The scattering parameter of the Gaussian-screened Coulomb potential in two dimensions, |m| = 1, bounded by its Born series

In the continuum in two dimensions, H = −∇² + g v(r) (ħ = 1, mass ½), with v(r) = e^(−r²)/r. At zero energy and |m| = 1 the radial function R approaches r − a/r. How tightly do N Born terms confine a at g = 15 and g = −2.8, and what changes with |m| = 2?

Bounds are rounded outwards (lower ones down, upper ones up), as is the limit on the eigenvalues x, but coefficients in formulas go to the nearest. Percentages, except shares of μ, come from the printed numbers.

In the Born series a = m₀g − m₁g² + m₂g³ − …, each order inserts v and the zero-energy Green function min(r, s)/(2 max(r, s)) once more. Piecewise Taylor polynomials enclose these nested integrals in 0.4 s:

m₀ = ∫ r³ v dr/2 = √π/8 ≈ 0.2215567
m₁ ≈ 0.03567477, m₂ ≈ 0.007080111, m₃ ≈ 0.001476620, m₄ ≈ 0.0003125367, m₅ ≈ 0.00006646794, m₆ ≈ 0.00001415879

These are moments of a positive measure μ on the eigenvalues x of the Birman–Schwinger kernel K = √v (−∇²)⁻¹ √v, and a = ∫ g dμ/(1 + gx). Here Tr K = √π/4 ≈ 0.44311 and Tr K² ≈ 0.053650, which exceeds each x², so 0 < x < 1/4.3. For g > −4.3, Jensen's inequality for dμ shows that 0.221557g/(1 + 0.161019g) is below a for repulsion and above it for attraction. For x dμ it gives a ≤ 0.221557g − 0.0356748g²/(1 + 0.198463g). For (1 − 4.3x)dμ, whose mean is (m₁ − 4.3m₂)/(m₀ − 4.3m₁) ≈ 0.0767409, it gives a ≥ 0.101722g/(1 + 0.0767409g) + 0.119835g/(1 + 10g/43). With m₀m₂ − m₁² ≈ 0.00029596, m₀m₃ − m₁m₂ ≈ 0.000074574 and m₁m₃ − m₂² ≈ 2.5501×10⁻⁶, the two-point Gauss rule sharpens the first formula to (0.221557g + 0.0201520g²)/(1 + 0.251975g + 0.00861649g²). Decimals are shown rounded, while these formulas, the Born sums and the bounds use unrounded ones. The tables use such rules for N moments, fixing nodes at the ends of the range as needed (Radau, Lobatto), and gaps are relative to a as found by direct integration.

At g = 15 the series diverges, its radius being below m₀/m₁ ≈ 6.210:
N | Born sum | lower | upper | gap
1 | 3.323 | 0.74 | 3.33 | 218%
2 | −4.703 | 0.97 | 1.54 | 48%
3 | 19.19 | 1.109 | 1.31 | 17%
4 | −55.56 | 1.169 | 1.240 | 6.0%
5 | 181.8 | 1.175 | 1.1905 | 1.3%
6 | −575.3 | 1.18524 | 1.1889 | 0.31%
7 | 1844 | 1.18541 | 1.18591 | 0.042%
Direct integration (uncertified) gives 1.18580, so the upper bound has 76% of the slack at N = 4.

At g = −2.8 the sector has no bound state, since 2.8 < 4.3:
N | Born sum | lower | upper | gap
1 | −0.6204 | −1.78 | −0.62 | 91%
2 | −0.9000 | −1.43 | −1.12 | 24%
3 | −1.055 | −1.325 | −1.249 | 5.9%
4 | −1.146 | −1.297 | −1.2771 | 1.6%
5 | −1.200 | −1.2822 | −1.27925 | 0.23%
6 | −1.232 | −1.27972 | −1.2794340 | 0.022%
7 | −1.251 | −1.279455 | −1.27944141 | 0.0011%
Direct integration (uncertified) gives −1.27944177, so the four-term sum misses by 10% and the Gauss rule by 0.18%.

With |m| = 2, R approaches r² − a/r²:
m₀ = ∫ r⁵ v dr/4 = 3√π/32 ≈ 0.1661675
m₁ ≈ 0.005565539, m₂ ≈ 0.0003054897, m₃ ≈ 0.00001948557
Now Tr K = √π/8 ≈ 0.22156 and Tr K² ≈ 0.0074207, so 0 < x < 1/11.6. For g > −11.6, 0.132099g/(1 + 0.0198988g) + 0.0340684g/(1 + 5g/58) ≤ a ≤ 0.166168g − 0.00556554g²/(1 + 0.0548895g). At g = 15 that is 1.748 ≤ a ≤ 1.806, around the integrated 1.7773, a gap of 3.3% instead of 17%. The Gauss rule (0.166168g + 0.00734724g²)/(1 + 0.0777094g + 0.000764318g²) gives a ≥ 1.7734. Numerically, the largest x is 1/14.06 instead of 1/4.690, and its share of μ 30% instead of 68%.